Which solvable potential comes closest to a potential that changes its power?

In the continuum in three dimensions, H = −∇² + V(r) (ħ = 1, mass ½), with V(r) = 4r√(1 + r). With n radial nodes, bound the levels (n = 0, ℓ = 3), (n = 1, ℓ = 2), (n = 3, ℓ = 0) and (n = 2, ℓ = 3) by pointwise comparison with solvable potentials. Errors, in brackets, are relative to the kinetic energy.

Bounds are rounded outwards (lower ones down, upper ones up). Errors and the gap come from the printed numbers.

Let U be V plus the centrifugal term. If U − W ≥ c everywhere, min–max puts each level above c plus W's level, and U − W ≤ c puts it below. Each c is proved in interval arithmetic, for rounded parameters. Only some of the forms tried are listed. On each side the last is the best, leaving aside any that barely improves on a simpler one. Errors are measured from the middle of the node count's interval.

For n = 0, ℓ = 3, U = 4r√(1 + r) + 12/r², and a validated node count gives 17.9324 < E < 17.9325, with a kinetic energy near 7.11.
- The Coulomb form, W = s(s − 1)/r² − b/r, has the level −b²/(2n + 2s)². With s = 4 and b = 20.4: W = 12/r² − 20.4/r and U − W ≥ 23.06, tightest at r ≈ 1.6. Adding −(20.4/8)² ≈ −6.503 gives E ≥ 16.55 (19%).
- The Pöschl–Teller form, W = α²s(s − 1)/sinh²(αr) − α²b(b + 1) sech²(αr), has the level −α²(b − s − 2n)² if b > s + 2n. With α = 0.24, s = 3.87 and b = 29.7: W = 0.63975744/sinh²(0.24r) − 52.519104 sech²(0.24r) and U − W ≥ 56.3425, tightest at r ≈ 1.2 and 2.0. Adding −(0.24·25.83)² ≈ −38.4301 gives E ≥ 17.912 (0.29%).
- From below, the search found no gain from moving s away from 4 in the Coulomb form.
- The oscillator form, W = s(s − 1)/r² + b²r², has the level b(4n + 2s + 1). With s = 4 and b = 1.6: W = 12/r² + 2.56r² and U − W ≤ 3.776, tightest at r ≈ 1.7. Adding 1.6·9 ≈ 14.400 gives E ≤ 18.18 (3.5%).
- The trigonometric Rosen–Morse form, W = s(s − 1)α²/sin²(αr) − bα cot(αr), has the level −b²/(2n + 2s)² + α²(n + s)² inside a wall at π/α. With α = 0.67, s = 5.09 and b = 19.6: W = 9.34524509/sin²(0.67r) − 13.132 cot(0.67r) and U − W ≤ 10.0853, tightest at r ≈ 1.2 and 2.0. Adding 3.4103² − (19.6/10.18)² ≈ 7.9232 gives E ≤ 18.009 (1.1%).
- From above, the search found no gain from moving s away from 4 in the oscillator form.
The gap is 1.4%. This is how far the two best curves lie from U:
r | 0.88 | 1.2 | 1.6 | 2.1 | 2.5
probability inside r | 2% | 14% | 48% | 87% | 98%
Pöschl–Teller, below | 0.093 | 5×10⁻⁶ | 0.010 | 0.003 | 0.079
trigonometric Rosen–Morse, above | 0.360 | 0.0003 | 0.043 | 0.005 | 0.278

For n = 1, ℓ = 2, U = 4r√(1 + r) + 6/r², and a validated node count gives 20.6855 < E < 20.6856, with a kinetic energy near 8.27.
- Coulomb, with s = 3 and b = 20.4: W = 6/r² − 20.4/r and U − W ≥ 23.06, tightest at r ≈ 1.6. Adding −(20.4/8)² ≈ −6.503 gives E ≥ 16.55 (50%).
- Pöschl–Teller, with α = 0.24, s = 2.9 and b = 30.2: W = 0.317376/sinh²(0.24r) − 54.273024 sech²(0.24r) and U − W ≥ 57.4826, tightest at r ≈ 0.83. Adding −(0.24·25.3)² ≈ −36.8692 gives E ≥ 20.613 (0.88%).
- Oscillator, with s = 3 and b = 1.55: W = 6/r² + 2.4025r² and U − W ≤ 4.271, tightest at r ≈ 1.9. Adding 1.55·11 ≈ 17.050 gives E ≤ 21.33 (7.8%).
- Trigonometric Rosen–Morse, with α = 0.7, s = 4.04 and b = 17: W = 6.017984/sin²(0.7r) − 11.9 cot(0.7r) and U − W ≤ 11.359, tightest at r ≈ 0.87 and 2.3. Adding 3.528² − (17/10.08)² ≈ 9.602 gives E ≤ 20.97 (3.4%).

For n = 3, ℓ = 0, U = 4r√(1 + r), and a validated node count gives 26.200 < E < 26.201, with a kinetic energy near 10.6.
- Pöschl–Teller, with α = 0.25, s = 0.95 and b = 29.3: W = −0.00296875/sinh²(0.25r) − 55.486875 sech²(0.25r) and U − W ≥ 57.057, tightest at r ≈ 0.32 and 2.8. Adding −(0.25·22.35)² ≈ −31.220 gives E ≥ 25.83 (3.5%).
- Trigonometric Rosen–Morse, with α = 0.74, s = 2.2 and b = 12.3: W = 1.445664/sin²(0.74r) − 9.102 cot(0.74r) and U − W ≤ 14.98, tightest at r ≈ 0.45 and 2.8. Adding 3.848² − (12.3/10.4)² ≈ 13.41 gives E ≤ 28.4 (21%).
- Oscillator, with s = 1 and b = 1.47: W = 2.1609r² and U − W ≤ 5.29, tightest at r ≈ 2.2. Adding 1.47·15 ≈ 22.05 gives E ≤ 27.4 (11%).

For n = 2, ℓ = 3, U = 4r√(1 + r) + 12/r², and a validated node count gives 29.3083 < E < 29.3084, with a kinetic energy near 11.9.
- Coulomb, with s = 4 and b = 36.6: W = 12/r² − 36.6/r and U − W ≥ 32.15, tightest at r ≈ 2.0. Adding −(36.6/12)² ≈ −9.30 gives E ≥ 22.8 (55%).
- Pöschl–Teller, with α = 0.19, s = 3.85 and b = 45.3: W = 0.39610725/sinh²(0.19r) − 75.715779 sech²(0.19r) and U − W ≥ 79.8435, tightest at r ≈ 3.0. Adding −(0.19·37.45)² ≈ −50.6303 gives E ≥ 29.213 (0.80%).
- Oscillator, with s = 4 and b = 1.44: W = 12/r² + 2.0736r² and U − W ≤ 5.758, tightest at r ≈ 2.4. Adding 1.44·17 ≈ 24.480 gives E ≤ 30.24 (7.8%).
- Trigonometric Rosen–Morse, with α = 0.56, s = 5.52 and b = 28.8: W = 7.82444544/sin²(0.56r) − 16.128 cot(0.56r) and U − W ≤ 15.662, tightest at r ≈ 1.0 and 3.0. Adding 4.2112² − (28.8/15.04)² ≈ 14.067 gives E ≤ 29.73 (3.5%).

By these comparisons, the step from (n = 0, ℓ = 3) up to (n = 1, ℓ = 2) is between 2.60 and 3.06, which proves their order.